LiHe⁴⁺ at a bond length of 0.4 in a spheroidal cavity: a moment bootstrap for the energy, and which identities to add

An electron moves around two fixed nuclei on the z axis: A, of charge 3, at z = −0.2, and B, of charge 2, at z = 0.2. Its distances are a from A and b from B. A hard wall confines it to a + b ≤ 0.8. E is the ground-state energy. In atomic units, without the constant Coulomb energy between A and B,
  H = −∇²/2 + V, with V = −3/a − 2/b.
A large variational calculation gives E ≈ 13.0367 (computed). The task is to prove a lower bound without a basis set.

Use the prolate spheroidal coordinates λ = 5(a + b)/2 and μ = 5(a − b)/2, and let p = λ² − μ², so that 1 ≤ λ ≤ 2, −1 ≤ μ ≤ 1 and V = 5μ/p − 25λ/p. The lowest state is unique and has no nodes, so it is a function of λ and μ. With Δ = ∇²,
  |∇λ|² = 25(λ² − 1)/p, |∇μ|² = 25(1 − μ²)/p, ∇λ·∇μ = 0, Δλ = 50λ/p, Δμ = −50μ/p.

Let ψ be the lowest state, ⟨X⟩ the mean of X with weight |ψ|², and g = ∇ ln ψ. For any function f, ⟨f(H − E)⟩ = 0, which after integrating by parts reads
  ⟨f|g|²/2 + f(V − E) − Δf/4⟩ = 0.
For any vector field Y, integrating by parts gives
  ⟨Y·g + div Y/2⟩ = 0,
where div(h∇v) = ∇h·∇v + hΔv. Here Y and ∇f must stay bounded near the charges, have no jumps, and grow at most like a power, so that no boundary term is left. The bootstrap keeps a few of these identities, forgets that they come from a wave function, and allows any probability distribution of the configuration and of g that satisfies them. The bound is the lowest energy of any allowed distribution. An identity that this distribution already satisfies can't improve it alone. One that it violates may not either, if other distributions tie with it. To prove a bound, add the identities with multipliers, so that f and Y become sums. Completing the square in g gives
  ⟨f(V − E) − Δf/4 + div Y/2 − |Y|²/(2f)⟩ ≤ 0, provided that f ≥ 0.
So if the function in these brackets is nowhere negative with E₀ in place of E, then (E − E₀)⟨f⟩ ≥ 0, and E ≥ E₀. “Proved” means that this was verified rigorously for all configurations by Bernstein subdivision. Proved bounds are rounded down, and the gaps and their percentages come from the bounds and E as printed. Limits are for ε → 0⁺, and a vanishing probability can still add to a mean that is large there. The distributions are rounded, so they meet even the kept identities only to within about 3% of their terms.

Each round scans a list of 28 simple identities for single additions, taking each f with its matching Y. It also looks for groups, by adding all the identities up to some degree and, if they gain, dropping the least useful in turn. It sets aside additions that gain too little, are numerically doubtful, or would bring more than 6 new identities or 17 in all. Of the rest it keeps the one with the largest estimate of ln(old gap/new gap)/(n + 1), even if another has a better bound. Here n is the number of identities added, and the gap is to the computed E. Any other additions shown are picked afterwards, and only if their bounds are worse and don't nearly tie. The tests on the distributions also come afterwards, and play no part in the choice.

Start with (1) and (2):
  (1) f = 1: ⟨|g|²⟩/2 + 5⟨μ/p⟩ − 25⟨λ/p⟩ − E = 0.
  (2) Y = ∇λ: ⟨∇λ·g⟩ + 25⟨λ/p⟩ = 0.
With f = 1 and Y = 1.2∇λ, E ≥ −17 is proved, which leaves a gap of 30 to the computed E.
The allowed distribution with the lowest energy is about this one (computed), which no wave function has:
  probability 1 at λ = 2, μ = −1 (at the wall, on the axis, 0.20 from A), with g = −1.2∇λ
  probability 1.1ε at λ = 1, μ = ε − 1 (at A), with g = −1.2∇λ

Round 1. Some of the candidate identities, tested on this distribution with E = −17:
  (3) Y = λ³∇λ: ⟨λ³∇λ·g⟩ + 125⟨λ⁴/p⟩/2 − 75⟨λ²/p⟩/2 = 0.
    Here the left side is −240 + 368 − 71 ≈ 57.
  (4) f = μ: ⟨μ|g|²⟩/2 + 25⟨μ/p⟩/2 − 25⟨λμ/p⟩ + 5⟨μ²/p⟩ − E⟨μ⟩ = 0.
    Here the left side is −18.0 − 11.0 + 30.4 + 4.4 − 17.0 ≈ −11.2.
  (5) Y = μ∇λ: ⟨μ∇λ·g⟩ + 25⟨λμ/p⟩ = 0.
    Here the left side is 30.0 − 30.4 ≈ −0.4.
  (6) Y = ∇μ: ⟨∇μ·g⟩ − 25⟨μ/p⟩ = 0.
    Here the left side is 0 + 22.1 ≈ 22.1.
  (7) f = μ²: ⟨μ²|g|²⟩/2 − 25⟨1/p⟩/2 + 75⟨μ²/p⟩/2 − 25⟨λμ²/p⟩ + 5⟨μ³/p⟩ − E⟨μ²⟩ = 0.
    Here the left side is 18.0 − 11.0 + 33.1 − 30.4 − 4.4 + 17.0 ≈ 22.3.
  (8) Y = μ²∇λ: ⟨μ²∇λ·g⟩ + 25⟨λμ²/p⟩ = 0.
    Here the left side is −30.0 + 30.4 ≈ 0.4.
  (9) f = λ³: ⟨λ³|g|²⟩/2 + 75⟨λ/p⟩/2 − 75⟨λ³/p⟩ − 25⟨λ⁴/p⟩ + 5⟨λ³μ/p⟩ − E⟨λ³⟩ = 0.
    Here the left side is 144 + 46 − 241 − 147 − 16 + 136 ≈ −78.
Adding identities to those kept so far would give (computed):
  (4) and (5): E ≥ −13.7
  (6): E ≥ −12.5
  (5): no gain (meaning under about 1% of what is left to gain)
  (7) and (8): E ≥ −10.5
  (3) and (9): E ≥ −0.6
Keep (3) and (9). Leaving one of them out would give, for example (computed):
  (3) alone: E ≥ −15.0
  (9) alone: E ≥ −13.4
With f = 1 − 0.12λ³ and Y = (1.02 − 0.11λ³)∇λ, E ≥ −0.7 is proved, which leaves a gap of 14.

Round 2. Some of the candidate identities:
  (10) Y = μ∇μ: ⟨μ∇μ·g⟩ + 25⟨1/p⟩/2 − 75⟨μ²/p⟩/2 = 0.
  (11) f = λ: ⟨λ|g|²⟩/2 − 25⟨λ/p⟩/2 − 25⟨λ²/p⟩ + 5⟨λμ/p⟩ − E⟨λ⟩ = 0.
  (12) Y = λ∇λ: ⟨λ∇λ·g⟩ + 75⟨λ²/p⟩/2 − 25⟨1/p⟩/2 = 0.
  (13) f = λ²: ⟨λ²|g|²⟩/2 + 25⟨1/p⟩/2 − 75⟨λ²/p⟩/2 − 25⟨λ³/p⟩ + 5⟨λ²μ/p⟩ − E⟨λ²⟩ = 0.
  (14) f = λμ: ⟨λμ|g|²⟩/2 + 5⟨λμ²/p⟩ − 25⟨λ²μ/p⟩ − E⟨λμ⟩ = 0.
  (15) Y = λμ∇λ: ⟨λμ∇λ·g⟩ + 75⟨λ²μ/p⟩/2 − 25⟨μ/p⟩/2 = 0.
  (16) Y = λ²∇λ: ⟨λ²∇λ·g⟩ + 50⟨λ³/p⟩ − 25⟨λ/p⟩ = 0.
Adding identities to those kept so far would give (computed):
  (12): E ≥ 0.5
  (14) and (15): E ≥ 0.0
  (6), (10), (11), (12), (13) and (16): E ≥ 7.5
  (10): E ≥ 1.1
  (6): E ≥ 2.2
Keep (6), (10), (11), (12), (13) and (16). Leaving one of them out would give, for example (computed):
  (6), (10), (11), (12) and (13) alone: E ≥ 5.6
With f = 1 − 2.13λ + 1.7λ² − 0.4418λ³ and Y = (0.55 − 1.8λ + 2λ² − 0.615λ³)∇λ + (0.022 + 0.024μ)∇μ, E ≥ 7.2 is proved, which leaves a gap of 5.8.
One more round was tried, but did not end in a better proved bound.

With 10 identities, the gap is 19% of the first one.